Extending a lower bound as orbitals are added: 5 electrons in 5 orbitals of CH₂=CH···H···NH₂ with H1 1.78 Å from C2 and 1.05 Å from N

The reacting complex CH₂=CH···H···NH₂, with H1 1.78 Å from C2 and 1.05 Å from N, in a straight line. Bond lengths in Å: C2–C3 1.32. We keep 5 electrons in 5 localized ROHF/cc-pVDZ orbitals of the doublet, and freeze the other 20. Filled in the mean field: 1 = σ(H1–N), 2 = π(C2–C3). Half filled: 3 = sp(C2). Empty: 4 = π*(C2–C3), 5 = σ*(H1–N).

Let a_p and b_p remove an up and a down electron from orbital p, and E_pq = a_p†a_q + b_p†b_q. Then H = Σ h_pq E_pq + ½ Σ (pq|rs) (E_pq E_rs − δ_qr E_ps) is defined by these rounded integrals, with h_pq = h_qp and (pq|rs) = (qp|rs) = (rs|pq). Any others are set to zero. That can drop small repulsion integrals. With that and the rounding, this H is only a model of the active space. Energies are in millihartree.
h11 = −2187, h22 = −1633, h33 = −1810, h44 = −1368, h55 = −1239, h12 = −1, h13 = −43, h15 = −82, h23 = −1, h24 = −162, h45 = 1
(11|11) = 733, (11|22) = 202, (11|33) = 315, (11|44) = 208, (11|55) = 663, (22|22) = 453, (22|33) = 391, (22|44) = 464, (22|55) = 228, (33|33) = 570, (33|44) = 422, (33|55) = 356, (44|44) = 503, (44|55) = 238, (55|55) = 659
(13|13) = 32, (15|15) = 160, (23|23) = 17, (24|24) = 134, (25|25) = 2, (34|34) = 25, (35|35) = 44, (45|45) = 3
(11|13) = −75, (11|15) = −15, (11|24) = 35, (11|35) = 73, (22|13) = 34, (22|15) = 23, (22|35) = −55, (33|13) = 52, (33|15) = 38, (33|24) = 103, (33|35) = −75, (44|13) = 38, (44|15) = 24, (44|35) = −64, (55|13) = −47, (55|15) = 16, (55|24) = 47, (55|35) = 58
(12|23) = 2, (12|34) = 3, (13|15) = 40, (13|24) = 13, (13|35) = −27, (14|23) = 3, (14|34) = 3, (15|24) = 7, (15|35) = −23, (23|25) = −5, (23|34) = 18, (23|45) = −6, (24|35) = −24, (25|34) = −6, (25|45) = 2, (34|45) = −8

We have numbered the empty orbitals roughly in order of falling occupation, from a preliminary diagonalization of the whole active space. We begin with orbitals 1 to 4, dropping every term of H that has another, and then bring back orbital 5. H, E₀, the operators and the sums over orbitals always refer to the orbitals kept so far.

E₀ is the lowest energy of this finite-basis H for 5 electrons with total spin 1/2. ⟨H⟩ is linear in the moments γ_pq = ⟨E_pq⟩ and Γ(pq|rs) = ⟨E_pq E_rs⟩ − δ_qr γ_ps, the spin-free one- and two-electron reduced density matrices (RDMs). As H is real, we can take the state to be real, with γ_pq = γ_qp and Γ(pq|rs) = Γ(rs|pq) = Γ(qp|sr). Minimizing ⟨H⟩ over all values of the moments that meet a chosen set of necessary conditions is a semidefinite program, and gives a lower bound (the variational 2-RDM method, or bootstrap).

Our operators are the excitations E_pq, the triplet excitations M_pq = √6 b_p†a_q, the singlet pairs S_pq = b_q a_p + b_p a_q, the triplet pairs T_pq = √6 a_q a_p, the hole pairs S† and T†, and c_p = √2 a_p and c†. The square roots only clear fractions. Averaging a state over all directions of its spin leaves γ and Γ unchanged, so we always do so, for trial states too. Then γ and Γ determine the averages of our operators' products. Normal ordering gives
⟨E_pq†E_rs⟩ = δ_pr γ_qs + Γ(qp|rs)
⟨M_pq†M_rs⟩ = 3δ_pr γ_qs − Γ(qp|rs) − 2Γ(qs|rp)
⟨S_pq†S_rs⟩ = Γ(pr|qs) + Γ(ps|qr)
⟨T_pq†T_rs⟩ = Γ(pr|qs) − Γ(ps|qr)
For holes, add 2δ_pq w_rs + 2δ_rs w_pq − δ_ps w_rq − δ_rq w_ps to each Γ(pq|rs), where w = δ − γ.

The N-representability conditions that we impose are:
- Sum rules, two for the number of electrons and one for the total spin: Σ γ_pp = 5, Σ_r Γ(pq|rr) = 4γ_pq and Σ Γ(pq|qp) = −4.
- Box bounds: 0 ≤ γ_pp ≤ 2, 0 ≤ Γ(pp|qq) ≤ 4, and any other γ is within ±1 and Γ within ±2.
- ⟨A†A⟩ ≥ 0 for each single operator A above.
- The square O†O has ⟨O†O⟩ ≥ 0 for every real combination O of the operators in a chosen basis, so that their moment matrix ⟨A†B⟩ is positive semidefinite. It has a block for each type of operator, and the constant 1 counts as type E. Complete blocks give the P (S, T), Q (S†, T†) and G (E, M) conditions.

This H is small enough to diagonalize, so we do that first. To make a trial state, we take the main kets of the exact lowest state, and optimize and round their amplitudes. This trial state, which we don't normalize, gives an upper bound. In its kets, pq creates the singlet pair a_p†b_q† + a_q†b_p†, pp creates a_p†b_p†, and a lone p creates a_p†.
ψ = 100|11 22 3⟩ − 20|11 44 3⟩ + 9|11 34 2⟩ + 4|11 24 3⟩ + |24 33 1⟩
Its energy is U ≈ −6122.041, and its correlation energy, counted from its first ket, is 29. The orbitals hold 2.00, 1.91, 1.00 and 0.09 electrons. By the gap we mean U minus the lower bound, and by a gain or loss a rise or fall of the lower bound. We also solve with complete blocks beforehand, and use that bound and E₀ to judge our progress and decide when to stop.

We start with the operators that come nearest to annihilating ψ, those whose ⟨A†A⟩ in ψ is under 0.2 times its average over all states with this number and spin:
Block E: E12, E13, E14, E21, E23, E24, E34, E44
Block M: all but M31, M32, M33, M41, M42 and M43
Block S: S14, S24, S33, S34, S44
Block S†: all but S22†, S34† and S44†
Block T: T14, T24, T34
Block T†: all but T23† and T34†
Block c: c4
Block c†: c1†, c2†
The bound is then −6567.

At each step we look for single operators or small groups that would rule out the current minimizer, and shortlist them, mainly by cheap estimates that use ψ. We try each candidate by solving again, and keep the one that raises the bound most per operator. Those that we show or work through are picked afterwards: the winner, and a sample that favours large gains and violations. Choices are made before rounding, and ties or very near ties are broken arbitrarily. Gains, losses and computed bounds follow from the rounded gaps, so a very small gain or loss shows as zero. Moments, matrix entries, weights and other diagnostics are each rounded from unrounded values, so they can disagree in the last digits, or show as zero when small. Numbers are computed in floating point unless they are called proved. Proved bounds are rounded outwards, and the windows between them come from the printed numbers, as do percentages. By the minimizer we mean the optimal moments, taken near their analytic centre if they aren't unique.

The dual solution is a certificate: it writes ⟨H⟩ as the bound plus nonnegative terms, such as weighted squares. A term's slack is its value in ψ, so the slacks add up to the gap and show where the bound, or ψ, falls short. In a tight certificate, an operator's square can therefore have a large weight only if the operator nearly annihilates ψ. A certificate's split into squares isn't unique, so squares that we quote in different places can come from different splits. In tables, O combines the new operators, and perhaps some already in the basis, so that its square has a negative average at the minimizer.

Step 1. The gap is 445. We try 29 candidates, and show 6.
Slack in each block or other part of the certificate, leaving out any that rounds to zero: box bounds 418, single operators 10, E 1, M 13, S 3.
Terms with most slack, taking at most one from each block: 134(2 + Γ(24|24)) has 217; 36(2 + Γ(23|34)) has 67.
The off-diagonal moments that lower the minimizer's energy most, relative to ψ, are Γ(24|24) = −2 (−0.38 in ψ; coefficient 134 in ⟨H⟩, counting every term with this moment), Γ(24|33) = −1 (−0.01 in ψ; coefficient 206 in ⟨H⟩), Γ(11|24) = −2 (−0.02 in ψ; coefficient 70 in ⟨H⟩) and Γ(23|34) = −2 (−0.15 in ψ; coefficient 36 in ⟨H⟩).
add | O | ⟨O†O⟩ | in ψ | gain
E22 | E23 − 0.4 E22 | −1.0 | 0.66 | 23
E42 | E13 + 0.6 E42 | −1.7 | 0.66 | 282
M33 | M24 − 0.7 M33 | −5.5 | 1.3 | 89
M41 | M23 − 0.6 M41 | −5.0 | 2.2 | 68
M42 | M13 + M24 − M42 | −18 | 3.7 | 253
S22 | S33 + 0.6 S22 | −3.4 | 1.4 | 247
We keep E42, which moves an electron from π(C2–C3) to π*(C2–C3). To see why E24 and E42 go together, note that E24|11 44 3⟩ = E42|11 22 3⟩. These kets have amplitudes −20 and 100 in ψ, so they cancel in E24 + 0.2 E42. Its square averages to 0.00049 in ψ, against 0.076 for E24 alone. The new certificate has E42 in the square of E24 + 0.45 E42 + 0.19 E13 + 0.16 E44, with weight 150, and its cross terms with E42 supply all of the coefficient 134 of Γ(24|24) in ⟨H⟩.

Steps 2 to 8, showing only what we keep:
step | gap | add | O | ⟨O†O⟩ | in ψ | gain
2 | 162.8 | E32 | E34 + 0.9 E32 | −3.4 | 0.56 | 104.1
3 | 58.7 | M43 | M14 − 0.8 M43 | −8.0 | 1.8 | 18.7
4 | 40.0 | S22 | S24 − 0.4 S22 | −0.37 | 0.62 | 10.2
5 | 29.83 | M42 | M24 − 0.6 M42 + 0.5 M43 | −0.66 | 1.7 | 14.61
6 | 15.22 | M33 | M24 − 0.2 M33 − 0.2 M42 | −0.12 | 0.045 | 8.66
7 | 6.56 | S22† | S22† + S33† | −1.0 | 0.15 | 2.58
8 | 3.98 | S44† | S22† + 0.2 S44† | −0.082 | 0 | 2.61

With 8 operators added, the gap is 1.366. We stop here, and accept this gap against the 1.038 that complete blocks would leave. We try removing each operator in turn, and drop 14 that add little. We keep these, with a gap of 1.411:
Block E: E12, E13, E14, E23, E24, E32, E34, E42
Block M: all but M11, M21, M31, M32 and M41
Block S: S22, S24, S33, S34, S44
Block S†: all but S14† and S34†
Block T†: T12†, T14†

The sum-of-squares certificate for the conditions that we chose, rounded to rational numbers and verified in exact arithmetic, proves E₀ ≥ −6123.452.

With the trial state, we have proved −6123.452 ≤ E₀ ≤ −6122.040, a window of 1.412, or 4.9% of ψ's correlation energy. Our earlier diagonalization gave E₀ ≈ −6122.102, so the lower bound is off by 1.350 and the upper by 0.062.

Now bring back orbital 5, σ*(H1–N). That can lower E₀, so the last lower bound need not hold.

As before, we first diagonalize H, solve with complete blocks, and make a trial state:
ψ = 200|11 22 3⟩ − 39|11 44 3⟩ + 17|11 34 2⟩ − 16|22 55 3⟩ + 8|11 24 3⟩ + 6|22 33 5⟩ − 6|22 35 1⟩ − 3|15 22 3⟩ − 3|22 55 1⟩ + 3|44 55 3⟩ + 2|11 24 5⟩ − |34 55 2⟩
Its energy is U ≈ −6137.942, and its correlation energy, counted from its first ket, is 45. The orbitals hold 1.98, 1.92, 1.00, 0.08 and 0.02 electrons.

With the basis that we have, the bound is −9506.

No operator in the basis acts on the new orbital yet. So for as long as box bounds account for over 30% of the gap, we try whole classes of operators that do, and keep the class that gains most per operator if it closes at least a fifth of the gap. The gap is 3368.
Off the diagonal, the energy is lowered most by Γ(33|35) = 2 (0.00 in ψ; coefficient −150 in ⟨H⟩), Γ(15|15) = −2 (−0.16 in ψ; coefficient 160 in ⟨H⟩), Γ(11|35) = −2 (0.00 in ψ; coefficient 146 in ⟨H⟩) and Γ(35|44) = 2 (0.00 in ψ; coefficient −128 in ⟨H⟩).
add | gain
E15, E25, E35, E45 | 691
E15, E25, E35, E45, E51, E52, E53, E54, E55 | 1847
E51, E52, E53, E54 | 639
M15, M25, M35, M45 | 1500
M15, M25, M35, M45, M51, M52, M53, M54, M55 | 2751
M51, M52, M53, M54 | 1075
S15, S25, S35, S45, S55 | 1108
S15†, S25†, S35†, S45†, S55† | 1999
T15, T25, T35, T45 | 10
T15†, T25†, T35†, T45† | 7
We keep S15†, S25†, S35†, S45† and S55†.

The gap is 1369.
Slack by part: box bounds 991, single operators 6, E 29, M 59, S 4, S† 280.
Off the diagonal, the energy is lowered most by Γ(11|35) = −2 (0.00 in ψ; coefficient 146 in ⟨H⟩), Γ(35|44) = 2 (0.00 in ψ; coefficient −128 in ⟨H⟩), Γ(13|55) = 2 (0.00 in ψ; coefficient −94 in ⟨H⟩) and Γ(33|35) = 1.06 (0.00 in ψ; coefficient −150 in ⟨H⟩).
add | gain
E15, E25, E35, E45 | 492
E15, E25, E35, E45, E51, E52, E53, E54, E55 | 1109
E51, E52, E53, E54 | 371
M15, M25, M35, M45 | 885
M15, M25, M35, M45, M51, M52, M53, M54, M55 | 1135
M51, M52, M53, M54 | 423
S15, S25, S35, S45, S55 | 355
T15, T25, T35, T45 | 133
T15†, T25†, T35†, T45† | 26
We keep M15, M25, M35 and M45.

Step 1. The gap is 484. We try 50 candidates, and show 13.
(a) The minimizer has Γ(15|33) = −2 (0.00 in ψ; coefficient 76 in ⟨H⟩), Γ(13|35) = 1.87 (0.05 in ψ; coefficient −54 in ⟨H⟩), Γ(11|33) = 1.72, Γ(13|31) = −0.66, Γ(33|55) = 0.69 and Γ(35|53) = −0.37. For O = T35 − 0.8 T13,
⟨O†O⟩ = [Γ(33|55) − Γ(35|53)] + 0.64[Γ(11|33) − Γ(13|31)] − 1.6[Γ(13|35) − Γ(15|33)] = 1.06 + 1.52 − 6.19 = −3.61, against 1.9 in ψ.
Adding T13 and T35 gains 41.
(b) The minimizer has Γ(13|33) = 0.339 (0.00 in ψ; coefficient 104 in ⟨H⟩) and Γ(33|33) = 0.14. For O = S33 − 0.6 S13,
⟨O†O⟩ = 2Γ(33|33) + 0.36[Γ(11|33) + Γ(13|31)] − 2.4Γ(13|33) = 0.280 + 0.382 − 0.814 = −0.152, against 0.36 in ψ.
Adding S13 gains 1.
(c) The minimizer has Γ(15|42) = −2 (0.00 in ψ; coefficient 14 in ⟨H⟩), γ22 = 1.71, γ44 = 0.26, Γ(11|22) = 3.12, Γ(12|21) = −1.45, Γ(12|45) = 1.21, Γ(44|55) = 0.29 and Γ(45|54) = −0.26. For O = M12 − M54,
⟨O†O⟩ = [3γ22 − 2Γ(11|22) − Γ(12|21)] + [3γ44 − 2Γ(44|55) − Γ(45|54)] + 2[Γ(12|45) + 2Γ(15|42)] = 0.34 + 0.46 − 5.58 = −4.78, against 0.30 in ψ.
Adding M54 gains 94.
Gains from other candidates: E15 → 60; E33 → 34; E51 → 50; E53 → 82; M11 and M54 → 109; M53 → 51; M55 → 87; S55 → 3; T25† → 39; T45† → 12.
We keep M54, which moves an electron from π*(C2–C3) to σ*(H1–N) and flips its spin.

Step 2. The gap is 390. We try 51 candidates, and show 10.
Slack by part: box bounds 61, single operators 2, E 18, M 89, S 10, S† 210.
(a) The minimizer has Γ(15|24) = −2 (0.00 in ψ; coefficient 14 in ⟨H⟩), γ11 = 1.78, γ55 = 0.20, Γ(11|44) = 0.77, Γ(14|25) = 1.37, Γ(14|41) = −0.29, Γ(22|55) = 0.17 and Γ(25|52) = 0.14. For O = M25 − 0.5 M41,
⟨O†O⟩ = [3γ55 − 2Γ(22|55) − Γ(25|52)] + 0.25[3γ11 − 2Γ(11|44) − Γ(14|41)] + [Γ(14|25) + 2Γ(15|24)] = 0.12 + 1.02 − 2.63 = −1.49, against 1.4 in ψ.
Adding M41 gains 68.
(b) The minimizer has Γ(35|55) = −0.73 (0.00 in ψ; coefficient 116 in ⟨H⟩), Γ(33|55) = 0.31, Γ(35|53) = −0.20 and Γ(55|55) = 0. For O = S35 + S55,
⟨O†O⟩ = [Γ(33|55) + Γ(35|53)] + 2Γ(55|55) + 4Γ(35|55) = 0.11 + 0.00 − 2.92 = −2.81, against 0.05 in ψ.
Adding S35 and S55 gains 64, and separately they gain 1 and 0.
(c) For O = M35 − 0.9 M55,
⟨O†O⟩ = [3γ55 − 2Γ(33|55) − Γ(35|53)] + 0.81[3γ55 − 3Γ(55|55)] + 5.4Γ(35|55) = 0.18 + 0.49 − 3.94 = −3.27, against 0.04 in ψ.
Adding M55 gains 58.
Gains from other candidates: E15 → 46; E52 → 31; E53 → 41; E55 → 40; M11 → 15; M52 → 68; S45 → 9.
We keep M41, which moves an electron from σ(H1–N) to π*(C2–C3) and flips its spin.

Step 3. The gap is 322. We try 50 candidates, and show 8.
Terms with most slack: the square of S35† + 0.55 S55† + 0.47 S11† + 0.18 S33† + … with weight 75 has 150.
Off the diagonal, the energy is lowered most by Γ(24|33) = −0.90 (0.00 in ψ; coefficient 206 in ⟨H⟩), Γ(35|55) = −0.72 (0.00 in ψ; coefficient 116 in ⟨H⟩) and Γ(15|33) = −0.99 (0.00 in ψ; coefficient 76 in ⟨H⟩).
add | O | ⟨O†O⟩ | in ψ | gain
E15 | E15 + E24 + 0.6 E42 | −0.82 | 0.33 | 9
E31 | E24 + 0.4 E42 + 0.3 E31 | −0.084 | 0.17 | 2
E35, E53, E55 | E55 − 0.8 E24 + 0.8 E35 + 0.6 E53 | −3.4 | 0.44 | 128
E35, E55 | E55 + 0.9 E35 − 0.7 E24 | −2.3 | 0.08 | 75
E53, E55 | E55 − 0.9 E24 + 0.6 E53 | −1.8 | 0.43 | 86
M21 | M25 + 0.6 M21 | −0.37 | 0.091 | 6
M55 | M35 − 0.9 M55 | −3.4 | 0.04 | 34
T25, T45 | T25 − T45 | −3.9 | 0.05 | 25
We keep E53 and E55.

Step 4. The gap is 235.8. We try 45 candidates, and show 10.
Slack by part: box bounds 1, single operators 2, E 32, M 51, S 3, S† 147.
Terms with most slack: the square of S35† + 0.69 S11† + 0.66 S55† + 0.29 S33† + … with weight 52 has 125; the square of E55 − 0.89 E13 + 0.86 E53 − 0.72 E24 + … with weight 37 has 26.
(a) The minimizer has Γ(23|34) = −0.40 (−0.14 in ψ; coefficient 36 in ⟨H⟩) and Γ(22|33) = 1.66 (1.92 in ψ). For A = S23† and B = S34†,
⟨A†A⟩ = 2 − γ22 − γ33 + Γ(22|33) + Γ(23|32) = 0.13
⟨A†B⟩ = −γ24 + Γ(23|34) + Γ(24|33) = −0.55, ⟨B†B⟩ = 2 − γ33 − γ44 + Γ(33|44) + Γ(34|43) = 0.78
So O = A + 0.6B has ⟨O†O⟩ = −0.25, against 0.23 in ψ.
Adding S34† gains 5.6.
(b) The minimizer has Γ(35|55) = −0.55 (0.00 in ψ; coefficient 116 in ⟨H⟩), γ55 = 0.19, Γ(33|55) = 0.27, Γ(35|53) = −0.19 and Γ(55|55) = 0. For O = M35 − 0.9 M55,
⟨O†O⟩ = [3γ55 − 2Γ(33|55) − Γ(35|53)] + 0.81[3γ55 − 3Γ(55|55)] + 5.4Γ(35|55) = 0.22 + 0.46 − 2.97 = −2.29, against 0.04 in ψ.
Adding M55 gains 40.1.
(c) The minimizer has Γ(15|55) = 0.44 (0.00 in ψ; coefficient 32 in ⟨H⟩), Γ(11|55) = 0, Γ(13|55) = −0.12, Γ(15|51) = 0 and Γ(15|53) = 0.26. For O = S55 + 0.8 S35 − 0.7 S15,
⟨O†O⟩ = 2Γ(55|55) + 0.64[Γ(33|55) + Γ(35|53)] + 0.49[Γ(11|55) + Γ(15|51)] + 3.2Γ(35|55) − 2.8Γ(15|55) − 1.12[Γ(13|55) + Γ(15|53)] = 0.00 + 0.05 + 0.00 − 1.76 − 1.23 − 0.16 = −3.10, against 0.04 in ψ.
Adding S15, S35 and S55 gains 91.1, and separately they gain 0.7, 21.7 and 15.5.
Gains from other candidates: E15, E33 and E35 → 153.6; E22 → 2.3; E35 → 41.4; E51 → 15.7; E54 → 7.9; M53 → 15.8; S55 → 15.5.
We keep E15, E33 and E35. The new certificate has E33 in the square of E55 + 0.75 E35 − 0.69 E15 − 0.34 E33 + 0.18 E53 + …, with weight 76, and its cross terms with E33 supply −48 of the coefficient −150 of Γ(33|35) in ⟨H⟩.

Step 5. The gap is 82.2. We try 38 candidates, and show 12.
(a) The minimizer has Γ(13|55) = 0.18 (0.00 in ψ; coefficient −94 in ⟨H⟩) and Γ(35|35) = −0.20 (0.00 in ψ; coefficient 44 in ⟨H⟩). For A = M35, B = M15 and C = M53,
⟨A†A⟩ = 3γ55 − 2Γ(33|55) − Γ(35|53) = 0.454
⟨A†B⟩ = −2Γ(13|55) − Γ(15|53) = −0.399, ⟨B†B⟩ = 3γ55 − 2Γ(11|55) − Γ(15|51) = 0.611
⟨A†C⟩ = −3Γ(35|35) = 0.615, ⟨B†C⟩ = −3Γ(15|35) = 0.279, ⟨C†C⟩ = 3γ33 − 2Γ(33|55) − Γ(35|53) = 2.92
So O = A + 0.8B − 0.3C has ⟨O†O⟩ = −0.033, against 0.33 in ψ.
Adding M53 gains 0.2.
(b) The minimizer has Γ(11|35) = −0.32 (0.00 in ψ; coefficient 146 in ⟨H⟩) and Γ(15|33) = −0.19 (0.00 in ψ; coefficient 76 in ⟨H⟩). For A = E15, B = E33, C = E35 and D = E11,
⟨A†A⟩ = γ55 + Γ(15|51) = 0.20
⟨A†B⟩ = Γ(15|33) = −0.19, ⟨B†B⟩ = γ33 + Γ(33|33) = 1.35
⟨A†C⟩ = Γ(15|53) = 0.03, ⟨B†C⟩ = γ35 + Γ(33|35) = 0.15, ⟨C†C⟩ = γ55 + Γ(35|53) = 0.16
⟨A†D⟩ = γ15 + Γ(11|15) = 0.47, ⟨B†D⟩ = Γ(11|33) = 1.77, ⟨C†D⟩ = Γ(11|35) = −0.32, ⟨D†D⟩ = γ11 + Γ(11|11) = 3.54
So O = A + 0.8B − 0.8C − 0.6D has ⟨O†O⟩ = −0.67, against 0.18 in ψ.
Adding E11 gains 30.7.
Gains from other candidates: the constant → 16.7; E44 → 14.5; E51 → 18.0; M11 → 8.0; M21 → 1.2; S11, S15 and S55 → 19.2; S14 → 0.1; S23 → 8.4; S34† → 11.6; T13† and T15† → 17.1.
We keep E11, which counts the electrons in σ(H1–N). The sum E11 + E55 counts the electrons in σ(H1–N) and σ*(H1–N) together, and that number fluctuates much less than its parts: its variance is 0.0013 in ψ, against 0.030 for E11 alone. The new certificate has E11 in the square of E55 + 0.99 E35 − 0.83 E15 + 0.39 E11 + 0.22 E53 + …, with weight 40, and its cross terms with E11 supply 38 of the coefficient 146 of Γ(11|35) in ⟨H⟩.

Step 6. The gap is 51.5. We try 38 candidates, and show 9.
Terms with most slack: the square of S11† − 0.29 S13† + 0.26 S55† + 0.15 S15† + … with weight 150 has 20; the square of E55 + 0.97 E35 − 0.9 E13 − 0.4 E33 + … with weight 78 has 7.
Off the diagonal, the energy is lowered most by Γ(15|15) = −0.41 (−0.16 in ψ; coefficient 160 in ⟨H⟩), Γ(22|35) = 0.30 (0.01 in ψ; coefficient −110 in ⟨H⟩) and Γ(35|44) = 0.19 (0.00 in ψ; coefficient −128 in ⟨H⟩).
add | O | ⟨O†O⟩ | in ψ | gain
1 | E55 + 0.8 E35 + 0.5 E11 − 1.1 | −0.19 | 0.022 | 24.7
E44 | E35 + E55 − 0.9 E44 | −0.34 | 0.17 | 10.5
E51 | E15 − 0.5 E13 + 0.2 E51 | −0.071 | 0.035 | 9.3
S11, S55 | S55 + 0.2 S11 | −0.17 | 0.058 | 8.9
S23 | S34 + 0.3 S23 | −0.11 | 0.051 | 3.2
S55 | S55 + 0.6 S33 | −0.24 | 0.027 | 1.4
S14† | S12† − 0.6 S14† + 0.5 S23† | −0.040 | 0.018 | 0.4
S34† | S23† + 0.3 S34† | −0.080 | 0.053 | 2.7
T13†, T15† | T13† + T15† | −0.46 | 0.009 | 11.0
We keep the constant.

Step 7. The gap is 26.83. We try 43 candidates, and show 9.
Slack by part: box bounds 0.1, single operators 1.7, E 9.7, M 7.2, S 0.1, S† 8.0.
Off the diagonal, the energy is lowered most by Γ(15|15) = −0.29 (−0.16 in ψ; coefficient 160 in ⟨H⟩), γ15 = 0.09 (0.00 in ψ; coefficient −164 in ⟨H⟩), Γ(22|35) = 0.11 (0.01 in ψ; coefficient −110 in ⟨H⟩) and Γ(13|35) = 0.17 (0.05 in ψ; coefficient −54 in ⟨H⟩).
add | O | ⟨O†O⟩ | in ψ | gain
E21 | E23 − 0.2 E12 + 0.2 E21 | −0.0049 | 0.055 | 0.10
E43 | E23 + 0.2 E43 | −0.031 | 0.033 | 0.60
E51 | E15 + 0.1 E51 − 0.1 E53 | −0.022 | 0.0090 | 6.76
E52 | E23 + 0.6 E34 + 0.1 E32 − 0.07 E52 | −0.0063 | 0.072 | 0.10
M51 | M15 + 0.1 M33 − 0.1 M51 | −0.076 | 0.022 | 6.31
M51, M53 | M15 + 0.1 M33 − 0.1 M51 + 0.1 M53 | −0.12 | 0.043 | 11.24
S55 | S55 + 0.8 S33 | −0.18 | 0.028 | 1.01
S14† | S23† − 0.7 S14† − 0.1 S45† | −0.028 | 0.075 | 0.51
T13†, T15†, T35† | T13† + 0.4 T15† − 0.1 T35† | −0.070 | 0.035 | 2.55
We keep E51, which moves an electron from σ(H1–N) to σ*(H1–N). Note that E15|22 55 3⟩ = E51|11 22 3⟩. These kets have amplitudes −16 and 200 in ψ, so they cancel in E15 + 0.08 E51. Its square averages to 0.0011 in ψ, against 0.014 for E15 alone. The new certificate has E51 in the square of E15 + 0.17 E13 + 0.13 E51 + 0.18 + …, with weight 285, and its cross terms with E51 supply 71 of the coefficient 160 of Γ(15|15) in ⟨H⟩.

Step 8. The gap is 20.07. We try 43 candidates, and show 10.
Terms with most slack: the square of E13 − 0.98 E35 − 0.77 E11 + 1.07 + … with weight 76 has 5; the square of M35 + 0.43 M24 − 0.3 M13 + 0.3 M22 + … with weight 29 has 2.5; the square of S11† − 0.21 S13† + 0.15 S33† + 0.14 S35† + … with weight 127 has 2.2.
Off the diagonal, the energy is lowered most by Γ(15|15) = −0.24 (−0.16 in ψ; coefficient 160 in ⟨H⟩), Γ(22|35) = 0.10 (0.01 in ψ; coefficient −110 in ⟨H⟩), Γ(13|35) = 0.21 (0.05 in ψ; coefficient −54 in ⟨H⟩) and γ15 = 0.04 (0.00 in ψ; coefficient −164 in ⟨H⟩).
add | O | ⟨O†O⟩ | in ψ | gain
E25 | E25 − 0.8 E34 | −0.11 | 0.034 | 0.44
E31 | E35 − 0.2 E31 − 0.1 E33 | −0.016 | 0.039 | 3.05
M51 | M15 + 0.1 M33 − 0.1 M51 | −0.057 | 0.022 | 2.67
M53 | M13 + 0.9 M24 − 0.2 M42 + 0.2 M53 | −0.11 | 0.15 | 2.31
S35 | S24 − 0.8 S35 | −0.082 | 0.0062 | 0.91
S45 | S44 + 0.4 S33 + 0.4 S45 + 0.21 S22 | −0.0028 | 0.0019 | 0.00
S55 | S33 + S55 | −0.15 | 0.029 | 0.63
T13, T15 | T15 − 0.06 T13 | −0.0090 | 0.014 | 0.62
T15, T35 | T15 − T35 | −0.034 | 0.014 | 0.49
T24, T35 | T35 + 0.9 T24 | −0.19 | 0.039 | 0.20
We keep E31, which moves an electron from σ(H1–N) to sp(C2).

Step 9. The gap is 17.02. We try 42 candidates, and show 6.
add | O | ⟨O†O⟩ | in ψ | gain
E25 | E25 − 0.8 E34 | −0.11 | 0.034 | 0.43
E45 | E23 − E45 | −0.079 | 0.062 | 1.17
M32 | M45 − 0.7 M14 + 0.4 M25 + 0.3 M34 + 0.3 M54 + 0.07 M32 | −0.011 | 0.10 | 0.06
M51 | M15 + 0.1 M33 − 0.1 M51 | −0.039 | 0.022 | 1.68
M51, M53, M55 | M15 + 0.9 M24 − 0.4 M55 − 0.2 M42 − 0.1 M51 + 0.1 M53 | −0.15 | 0.039 | 5.87
S55 | S55 + 0.9 S33 | −0.20 | 0.029 | 0.64
We keep M51, M53 and M55. Note that M15|22 55 3⟩ = −M51|11 22 3⟩. These kets have amplitudes −16 and 200 in ψ, so they cancel in M15 − 0.08 M51. Its square averages to 0.0059 in ψ, against 0.044 for M15 alone. The new certificate has M51 in the square of M15 + 0.14 M13 − 0.13 M55 − 0.1 M51 + …, with weight 132, and its cross terms with M51 supply 80 of the coefficient 160 of Γ(15|15) in ⟨H⟩.

With 23 operators added, the gap is 11.15. We stop here to keep the program small. We try removing each operator in turn, and drop 12 that add little. We keep these, with a gap of 11.53:
Block E: all but E14, E21, E22, E23, E25, E41, E43, E44, E45, E52 and E54
Block M: all but M11, M21, M31, M32, M41 and M52
Block S: S22, S33, S44
Block S†: S11†, S13†, S22†, S24†, S33†, S35†, S44†, S55†

The sum-of-squares certificate for the conditions that we chose, rounded to rational numbers and verified in exact arithmetic, proves E₀ ≥ −6149.48. These are some of its main squares:
weight | operator | slack
503 | E55 + 0.93 E11 + 0.31 E35 − 2.08 + … | 0.6
288 | E15 + 0.18 E13 − 0.16 E35 + 0.1 E51 + … | 0.6
132 | M15 + 0.14 M13 − 0.1 M51 − 0.08 M55 + … | 0.9
71 | M24 + 0.28 M22 − 0.2 M42 + 0.17 M44 + … | 1.4
55 | E33 + 0.91 E24 − 0.78 E35 + 0.48 E13 + … | 1.3
The sum E11 + E55 counts the electrons in σ(H1–N) and σ*(H1–N) together, and that number fluctuates much less than its parts: its variance is 0.0013 in ψ, against 0.028 for E55 alone.

With the trial state, we have proved −6149.48 ≤ E₀ ≤ −6137.94, a window of 11.54, or 26% of ψ's correlation energy. Our earlier diagonalization gave E₀ ≈ −6138.57, so the lower bound is off by 10.91 and the upper by 0.63.

Here is a summary, with the gaps that complete blocks would leave, alone and with the T1 and T2 conditions (⟨O†O + OO†⟩ ≥ 0 for every cubic O):
orbitals | operators kept | gap | with P, Q and G | with T1 and T2 too
4 | 34 | 1.411 | 1.038 | 0.061
5 | 45 | 11.53 | 4.94 | 0.834